A lower bound worked in full for BCP with B–C–P at 90°, (4e, 4o)

The model geometry is linear, with these bond lengths in Å: B–C 1.54; C–P 1.56. From there the angle B–C–P is set to 90°. H is the Coulomb Hamiltonian of 4 electrons in the 4 natural orbitals of a ¹A′ CASSCF/cc-pVDZ solution, with 11 inner orbitals (10 a′, 1 a″) kept full.

Orbitals (Cs labels; main atomic weights):
1 (a″): π(C–P); P 3p 50%, C 2p 41%
2 (a′): on B; B 2s 67%, B 2p 31%
3 (a″): mixed π; B 2p 59%, P 3p 31%
4 (a″): π*(B–C, C–P); C 2p 48%, B 2p 29%

With E_pq = Σ_σ a†_pσ a_qσ, and leaving out the constant energy of the nuclei and inner orbitals, H = Σ h_pq E_pq + ½ Σ (pq|rs)(E_pq E_rs − δ_qr E_ps). The integrals below, rounded to whole millihartrees (mEh), define this finite model, whose lower bounds say nothing about the continuum. Those not related to them by permutation symmetry are zero.
h₁₁ = −1294, h₂₂ = −1311, h₃₃ = −1108, h₄₄ = −1005, h₁₃ = −94, h₁₄ = 25, h₃₄ = −38
(11|11) = 394, (22|22) = 495, (33|33) = 357, (44|44) = 368, (11|22) = 233, (11|33) = 305, (11|44) = 347, (22|33) = 364, (22|44) = 318, (33|44) = 334
(12|12) = 4, (13|13) = 56, (14|14) = 75, (23|23) = 57, (24|24) = 40, (34|34) = 98
(11|13) = −6, (11|14) = −41, (11|34) = −64, (12|23) = 13, (12|24) = 10, (13|14) = −43, (13|22) = 54, (13|33) = 24, (13|34) = 34, (13|44) = 36, (14|22) = 10, (14|33) = 3, (14|34) = 25, (14|44) = −52, (22|34) = 119, (23|24) = 47, (33|34) = 42, (34|44) = −7

Enclose its lowest singlet energy E by a trial state and a certificate short enough to check.

Energy bounds are rounded outwards (lower ones down, upper ones up), and floors on eigenvalues and the certificate's constant are rounded down. Gaps come from the printed energies.

The determinant Φ with occupations |2200⟩ has E₀ = 2h₁₁ + 2h₂₂ + (11|11) + (22|22) + 4(11|22) − 2(12|12) = −3397. These orthogonal functions have its spin:
E₃₂²Φ/2, with coupling to Φ (23|23) = 57, lies −2h₂₂ + 2h₃₃ − (22|22) + (33|33) − 4(11|22) + 4(11|33) + 2(12|12) − 2(13|13) = 452 above it
E₃₂E₄₂Φ, with squared norm 2 and coupling to Φ 2(23|24) = 94
E₄₁²Φ/2, with coupling to Φ (14|14) = 75
E₃₁E₄₁Φ, with squared norm 2 and coupling to Φ 2(13|14) = −86
E₃₁²Φ/2, with coupling to Φ (13|13) = 56
On Φ and these, H − E₀ has the lower triangle [0; 57, 452; 94, −162, 1390; 75, 0, 0, 820; −86, 0, 8, 292, 1712; 56, 4, 0, 98, 390, 753]. The coefficients 1, −0.14, −0.08, −0.11, 0.09, −0.1 give E ≤ −3397 − 39.3832/1.0707 ≤ −3433.78. Full CI, which is numerically exact, gives E ≤ −3437.977, so the correlation energy E₀ − E is 40.977 mEh.

On 4 electrons, H is a sum over pairs of K = (h + h′)/3 + v, where h and h′ act on the pair's two electrons and v is their repulsion. A singlet has on average 3 singlet and 3 triplet pairs. Each costs at least K's lowest eigenvalue for its spin (the D condition). The normalized pair 11 has 2×(−1294)/3 + 394 = −468.7, and 12 has (−1294 − 1311)/3 + 233 ± 4. Here are K's blocks, as rounded lower triangles, each with a floor on its eigenvalues that was proved by exact elimination.
Singlet 11, 13, 14, 22, 33, 34, 44: [−468.7; −52.8, −439.7; −46.2, −119.7, −344.3; 4.0, 18.4, 14.1, −379.0; 56.0, −10.4, 48.1, 57.0, −381.7; −60.8, 45.3, 29.7, 66.5, 41.5, −272.3; 75.0, 35.4, −61.8, 40.0, 98.0, −27.8, −302.0] ≥ −582.7
Singlet 12, 23, 24: [−631.3; 35.7, −385.3; 28.3, 153.3, −414.0] ≥ −636.8
Triplet 12, 23, 24: [−639.3; −9.7, −499.3; −8.3, 59.3, −494.0] ≥ −640.2
Triplet 13, 14, 34: [−551.7; −33.7, −494.3; 22.7, −20.3, −468.3] ≥ −568.9
So E ≥ −3×636.8 − 3×640.2 = −3831.0, a gap of 959% of the correlation energy.

Holes give the Q condition. The full shell has the Fock elements F₁₁ = −1294 + 394 + 2×233 − 4 + 2×305 − 56 + 2×347 − 75 = 735, F₂₂ = −1311 + 495 + 2×233 − 4 + 2×364 − 57 + 2×318 − 40 = 913, F₃₃ = −1108 + 357 + 2×305 − 56 + 2×364 − 57 + 2×334 − 98 = 1044, F₄₄ = −1005 + 368 + 2×347 − 75 + 2×318 − 40 + 2×334 − 98 = 1148, F₁₃ = 66, F₁₄ = −86 and F₃₄ = 103, and the energy tr(h + F) = −878. Its 4 holes have −F for h and the same repulsion, and form 3 singlet and 3 triplet pairs.
Singlet 11, 13, 14, 22, 33, 34, 44: [−96.0; −39.6, −232.0; −17.4, −141.3, −205.7; 4.0, 18.4, 14.1, −113.7; 56.0, 2.8, 48.1, 57.0, −339.0; −60.8, 65.7, 39.0, 66.5, 10.8, −298.7; 75.0, 35.4, −33.0, 40.0, 98.0, −58.5, −397.3] ≥ −496.8
Singlet 12, 23, 24: [−312.3; 45.0, −231.3; 48.7, 131.7, −329.0] ≥ −422.8
Triplet 12, 23, 24: [−320.3; −19.0, −345.3; −28.7, 37.7, −409.0] ≥ −429.8
Triplet 13, 14, 34: [−344.0; −55.3, −355.7; 2.3, −11.0, −494.7] ≥ −495.6
So E ≥ −878 − 3×496.8 − 3×495.6 = −3855.2, a gap of 1018%.

Subtracting squares first does better. Let γ_pq = ⟨E_pq⟩ and Γ_pq,rs = Σ_στ ⟨a†_pσ a†_qτ a_sτ a_rσ⟩ = Γ_qp,sr = Γ_rs,pq in a real state, so that ⟨H⟩ = Σ h_pq γ_pq + ½ Σ (pr|qs) Γ_pq,rs. ‖B‖² is ⟨B†B⟩ summed over any spin components, P†_pq = a†_p↑a†_q↓ + a†_q↑a†_p↓ (one term if p = q), and σ_pq = a†_p σ a_q with Pauli's matrices.
s₁ = ‖E₁₃ + 0.82E₄₃ − 0.72E₁₁ + 0.68E₂₂‖² = 0.5184γ₁₁ + 0.4624γ₂₂ + 1.6724γ₃₃ − 1.44γ₁₃ + 0.5184Γ₁₁,₁₁ − 0.9792Γ₁₂,₁₂ + Γ₁₃,₃₁ + 0.4624Γ₂₂,₂₂ + 0.6724Γ₃₄,₄₃ − 1.44Γ₁₁,₁₃ + 1.36Γ₁₂,₃₂ − 1.1808Γ₁₃,₁₄ + 1.64Γ₁₃,₃₄ + 1.1152Γ₂₃,₂₄
s₂ = ‖E₁₄ + 0.46E₂₂ − 0.44E₁₁ + 0.17E₄₁‖² = 0.2225γ₁₁ + 0.2116γ₂₂ + γ₄₄ − 0.88γ₁₄ + 0.1936Γ₁₁,₁₁ − 0.4048Γ₁₂,₁₂ + 1.0289Γ₁₄,₄₁ + 0.2116Γ₂₂,₂₂ − 1.0296Γ₁₁,₁₄ + 0.34Γ₁₁,₄₄ + 1.0764Γ₁₂,₄₂
s₃ = ‖P†₁₃ − 0.9P†₁₄‖² = 3.62 − 1.81γ₁₁ − γ₃₃ − 0.81γ₄₄ + 1.8γ₃₄ + Γ₁₃,₁₃ + Γ₁₃,₃₁ + 0.81Γ₁₄,₁₄ + 0.81Γ₁₄,₄₁ − 1.8Γ₁₃,₁₄ − 1.8Γ₁₃,₄₁
s₄ = ‖P†₁₁ + 0.78P†₂₂ + 0.24P†₃₃ + 0.19P†₄₄‖² = 1.7021 − γ₁₁ − 0.6084γ₂₂ − 0.0576γ₃₃ − 0.0361γ₄₄ + 0.5Γ₁₁,₁₁ + 0.3042Γ₂₂,₂₂ + 0.0288Γ₃₃,₃₃ + 0.01805Γ₄₄,₄₄ + 0.78Γ₁₁,₂₂ + 0.24Γ₁₁,₃₃ + 0.19Γ₁₁,₄₄ + 0.1872Γ₂₂,₃₃ + 0.1482Γ₂₂,₄₄ + 0.0456Γ₃₃,₄₄
s₅ = ‖P†₁₁ − P†₂₂ − 0.19P†₃₄ − 0.1P†₁₃‖² = 2.0922 − 1.01γ₁₁ − γ₂₂ − 0.0461γ₃₃ − 0.0361γ₄₄ + 0.2γ₁₃ − 0.038γ₁₄ + 0.5Γ₁₁,₁₁ + 0.01Γ₁₃,₁₃ + 0.01Γ₁₃,₃₁ + 0.5Γ₂₂,₂₂ + 0.0361Γ₃₄,₃₄ + 0.0361Γ₃₄,₄₃ − 0.2Γ₁₁,₁₃ − Γ₁₁,₂₂ − 0.38Γ₁₁,₃₄ + 0.2Γ₁₃,₂₂ + 0.038Γ₁₃,₃₄ + 0.038Γ₁₃,₄₃ + 0.38Γ₂₂,₃₄
s₆ = ‖σ₁₁ + 0.23σ₁₄ + 0.13σ₁₃‖² = 3γ₁₁ + 0.0507γ₃₃ + 0.1587γ₄₄ + 0.78γ₁₃ + 1.38γ₁₄ + 0.1794γ₃₄ − 3Γ₁₁,₁₁ − 0.0338Γ₁₃,₁₃ − 0.0169Γ₁₃,₃₁ − 0.1058Γ₁₄,₁₄ − 0.0529Γ₁₄,₄₁ − 0.78Γ₁₁,₁₃ − 1.38Γ₁₁,₁₄ − 0.1196Γ₁₃,₁₄ − 0.0598Γ₁₃,₄₁
s₇ = ‖P†₂₃ + 0.73P†₂₄ + 0.49P†₁₂‖² = 3.546 − 0.2401γ₁₁ − 1.773γ₂₂ − γ₃₃ − 0.5329γ₄₄ − 0.98γ₁₃ − 0.7154γ₁₄ − 1.46γ₃₄ + 0.2401Γ₁₂,₁₂ + 0.2401Γ₁₂,₂₁ + Γ₂₃,₂₃ + Γ₂₃,₃₂ + 0.5329Γ₂₄,₂₄ + 0.5329Γ₂₄,₄₂ + 0.98Γ₁₂,₂₃ + 0.7154Γ₁₂,₂₄ + 0.98Γ₁₂,₃₂ + 0.7154Γ₁₂,₄₂ + 1.46Γ₂₃,₂₄ + 1.46Γ₂₃,₄₂
s₈ = ‖σ₄₄ + 0.67σ₃₃‖² = 1.3467γ₃₃ + 3γ₄₄ − 1.3467Γ₃₃,₃₃ − 1.34Γ₃₄,₃₄ − 2.68Γ₃₄,₄₃ − 3Γ₄₄,₄₄

In ⟨H⟩ − 18s₁ − 19s₂ − 24.7s₃ − 152s₄ − 115s₅ − 26.9s₆ − 25.6s₇ − 4.7s₈, these coefficients change:
constant: −3.62×24.7 − 1.7021×152 − 2.0922×115 − 3.546×25.6 ≥ −679.52
γ₁₁: −1294 − 0.5184×18 − 0.2225×19 + 1.81×24.7 + 152 + 1.01×115 − 3×26.9 + 0.2401×25.6 ≈ −1069.26
γ₂₂: −1311 − 0.4624×18 − 0.2116×19 + 0.6084×152 + 115 + 1.773×25.6 ≈ −1070.48
γ₃₃: −1108 − 1.6724×18 + 24.7 + 0.0576×152 + 0.0461×115 − 0.0507×26.9 + 25.6 − 1.3467×4.7 ≈ −1081.44
γ₄₄: −1005 − 19 + 0.81×24.7 + 0.0361×152 + 0.0361×115 − 0.1587×26.9 + 0.5329×25.6 − 3×4.7 ≈ −999.08
γ₁₃: −188 + 1.44×18 − 0.2×115 − 0.78×26.9 + 0.98×25.6 ≈ −180.97
γ₁₄: 50 + 0.88×19 + 0.038×115 − 1.38×26.9 + 0.7154×25.6 ≈ 52.28
γ₃₄: −76 − 1.8×24.7 − 0.1794×26.9 + 1.46×25.6 ≈ −87.91
Γ₁₁,₁₁: 197 − 0.5184×18 − 0.1936×19 − 0.5×152 − 0.5×115 + 3×26.9 ≈ 131.19
Γ₁₂,₁₂: 233 + 0.9792×18 + 0.4048×19 − 0.2401×25.6 ≈ 252.17
Γ₁₂,₂₁: 4 − 0.2401×25.6 ≈ −2.15
Γ₁₃,₁₃: 305 − 24.7 − 0.01×115 + 0.0338×26.9 ≈ 280.06
Γ₁₃,₃₁: 56 − 18 − 24.7 − 0.01×115 + 0.0169×26.9 ≈ 12.6
Γ₁₄,₁₄: 347 − 0.81×24.7 + 0.1058×26.9 ≈ 329.84
Γ₁₄,₄₁: 75 − 1.0289×19 − 0.81×24.7 + 0.0529×26.9 ≈ 36.87
Γ₂₂,₂₂: 247.5 − 0.4624×18 − 0.2116×19 − 0.3042×152 − 0.5×115 ≈ 131.42
Γ₂₃,₂₃: 364 − 25.6 = 338.4
Γ₂₃,₃₂: 57 − 25.6 = 31.4
Γ₂₄,₂₄: 318 − 0.5329×25.6 ≈ 304.36
Γ₂₄,₄₂: 40 − 0.5329×25.6 ≈ 26.36
Γ₃₃,₃₃: 178.5 − 0.0288×152 + 1.3467×4.7 ≈ 180.45
Γ₃₄,₃₄: 334 − 0.0361×115 + 1.34×4.7 ≈ 336.15
Γ₃₄,₄₃: 98 − 0.6724×18 − 0.0361×115 + 2.68×4.7 ≈ 94.34
Γ₄₄,₄₄: 184 − 0.01805×152 + 3×4.7 ≈ 195.36
Γ₁₁,₁₃: −12 + 1.44×18 + 0.2×115 + 0.78×26.9 ≈ 57.9
Γ₁₁,₁₄: −82 + 1.0296×19 + 1.38×26.9 ≈ −25.32
Γ₁₁,₂₂: 4 − 0.78×152 + 115 = 0.44
Γ₁₁,₃₃: 56 − 0.24×152 = 19.52
Γ₁₁,₃₄: −86 + 0.38×115 = −42.3
Γ₁₁,₄₄: 75 − 0.34×19 − 0.19×152 = 39.66
Γ₁₂,₂₃: 26 − 0.98×25.6 ≈ 0.91
Γ₁₂,₂₄: 20 − 0.7154×25.6 ≈ 1.69
Γ₁₂,₃₂: 108 − 1.36×18 − 0.98×25.6 ≈ 58.43
Γ₁₂,₄₂: 20 − 1.0764×19 − 0.7154×25.6 ≈ −18.77
Γ₁₃,₁₄: −128 + 1.1808×18 + 1.8×24.7 + 0.1196×26.9 ≈ −59.07
Γ₁₃,₂₂: 26 − 0.2×115 = 3
Γ₁₃,₃₄: 68 − 1.64×18 − 0.038×115 = 34.11
Γ₁₃,₄₁: −86 + 1.8×24.7 + 0.0598×26.9 ≈ −39.93
Γ₁₃,₄₃: 6 − 0.038×115 = 1.63
Γ₂₂,₃₃: 57 − 0.1872×152 ≈ 28.55
Γ₂₂,₃₄: 94 − 0.38×115 = 50.3
Γ₂₂,₄₄: 40 − 0.1482×152 ≈ 17.47
Γ₂₃,₂₄: 238 − 1.1152×18 − 1.46×25.6 ≈ 180.55
Γ₂₃,₄₂: 94 − 1.46×25.6 ≈ 56.62
Γ₃₃,₄₄: 98 − 0.0456×152 ≈ 91.07
Sharing each, unrounded, among its equal moments gives new integrals, and a new K.
Singlet 11, 13, 14, 22, 33, 34, 44: [−450.46; −1.71, −424.23; −5.58, −64.15, −322.74; 0.44, 2.12, 14.14, −450.82; 19.52, −8.71, 48.08, 28.55, −360.06; −29.91, 26.58, 30.84, 35.57, 38.68, −263.02; 39.66, 35.36, −61.22, 17.47, 91.07, −30.62, −275.34] ≥ −463.33
Singlet 12, 23, 24: [−463.22; −0.49, −347.51; 0.17, 103.94, −359.14] ≥ −463.26
Triplet 12, 23, 24: [−458.93; 1.40, −410.31; 1.51, 47.31, −411.85] ≥ −458.99
Triplet 13, 14, 34: [−449.44; −24.22, −396.47; 7.53, −19.16, −451.70] ≥ −458.86
So E ≥ −679.52 − 3×463.33 − 3×458.99 = −3446.48, a gap of 21%, and with the short trial state −3446.48 ≤ E ≤ −3433.78.

What each square buys, with the weights optimized afresh each time:
square | E ≥ with those up to it | E ≥ with all but it
s₁ | −3627.9 | −3503.6
s₂ | −3586.7 | −3462.8
s₃ | −3577.1 | −3463.2
s₄ | −3552.8 | −3555.9
s₅ | −3532.5 | −3552.6
s₆ | −3469.8 | −3532.5
s₇ | −3464.6 | −3465.5
s₈ | −3446.0 | −3464.6

A semidefinite program over all squares of aa, a†a† and a†a (DQG) certifies −3438.886 (a gap of 2.2%, in 0.06 s). Adding T1 and T2′, the sums of two squares of cubic operators whose three-electron terms cancel, gives −3437.978 (exact but for rounding).